A screened interlayer exciton

For layers 1 apart with screening length r₀ = 3, the attraction is modelled as v = ∫₀^∞ e^(−t) dt/√(r² + 1 + 9t²). In excitonic units the relative motion in the continuum plane has H = −½∇² + V, with V = −v. Enclose E, the third level with angular momentum m = 1.

Bounds are rounded outwards (lower ones down, upper ones up), and coefficients so as to lower each tangent and raise the parabola. Gaps and percentages come from the printed numbers.

On radial functions, with measure r dr, H = −½(d²/dr² + (1/r)d/dr) + 0.5/r² + V. Near 0, v ≈ 0.4943, and far out v ≈ 1/r − 9.5/r³. Since V ≥ −1/r, the Coulomb level with two nodes, n = 7/2, gives E ≥ −1²/(2·3.5²) = −2/49. V is convex in 1/r, so it lies above its tangent at r = 13, −0.00527 − 0.8891/r. Hence E ≥ −0.00527 − 0.8891²/(2·3.5²) ≥ −0.03754. V is concave in r², so it lies below the parabola −0.0401 + 0.000009682r² that touches at r = 37. Its frequency is ω = √0.000019364, so E ≤ −0.0401 + 6ω ≤ −0.01369.

Some values, each from the unrounded v:
r | r·v | V | tangent | parabola
0.7 | 0.311 | −0.444 | −1.28 | −0.0401
2 | 0.616 | −0.308 | −0.450 | −0.0401
6 | 0.871 | −0.145 | −0.153 | −0.0398
10 | 0.936 | −0.0936 | −0.0942 | −0.0391
20 | 0.979 | −0.0490 | −0.0497 | −0.0362
40 | 0.994 | −0.0249 | −0.0275 | −0.0246
60 | 0.997 | −0.0166 | −0.0201 | −0.00524
100 | 0.999 | −0.00999 | −0.0142 | 0.0567

Temple's E ≥ ⟨H⟩ − variance/(ρ − ⟨H⟩) needs a floor ρ under all but three levels of m = 1. The tangent at r = 21, with n = 9/2, gives −0.0016 − 0.9477²/(2·4.5²) ≥ −0.02378. That is used as ρ.

Lehmann's and Ritz's bounds from r (1 + αr)exp(−αr), with a geometric sequence of α chosen afresh in each row. The moments (uncertified) are Ritz's, and the variance is that of the mixture with the highest Temple bound. Gaps are relative to the binding at the best upper bound.
functions | first α | ratio | ⟨r⟩ | ⟨v⟩ | variance | lower | upper | gap/binding | seconds, given the α
3 | 0.2 | 1.3 | 24.4 | 0.0525 | 1.2e-6 | −0.03097 | −0.03079 | 0.0058 | 0.02
4 | 0.2 | 1.2 | 23.7 | 0.0551 | 5.3e-7 | −0.030901 | −0.030833 | 0.0022 | 0.02
5 | 0.2 | 1.2 | 23.5 | 0.0551 | 4.5e-7 | −0.030897 | −0.030838 | 0.0019 | 0.03
7 | 0.2 | 1.3 | 23.6 | 0.0550 | 1.5e-7 | −0.030854 | −0.030837 | 5.5e-4 | 0.03
10 | 0.2 | 1.2 | 23.5 | 0.0551 | 1.0e-8 | −0.0308436 | −0.0308423 | 4.2e-5 | 0.05
14 | 0.09 | 1.3 | 23.5 | 0.0551 | 2.3e-10 | −0.030842371 | −0.030842340 | 1.0e-6 | 0.05

So −0.030842371 ≤ E ≤ −0.030842340. Half of the variance comes from r < 4.7 with three functions, and from r < 60 with 14. Relative to the binding energy, the earlier lower bounds fall short of the best upper one by 32% (Coulomb) and 22% (tangent).

Some low levels:
m, level | tangent | parabola | lower | upper
0, 1 | −0.3007 | −0.1913 | −0.234091 | −0.234090
1, 1 | −0.1284 | −0.0897 | −0.115265 | −0.115264
0, 2 | −0.1284 | −0.0486 | −0.084662 | −0.084661
2, 1 | −0.0653 | −0.0486 | −0.062035 | −0.062034
1, 2 | −0.0653 | −0.0294 | −0.053882 | −0.053880
0, 3 | −0.0653 | −0.01947 | −0.043162 | −0.043157
So 2p lies at least 0.0306 below 2s, with which 1/r makes it degenerate. The first two s levels' upper bounds give binding energies in the ratio 2.8, against 9 for 1/r.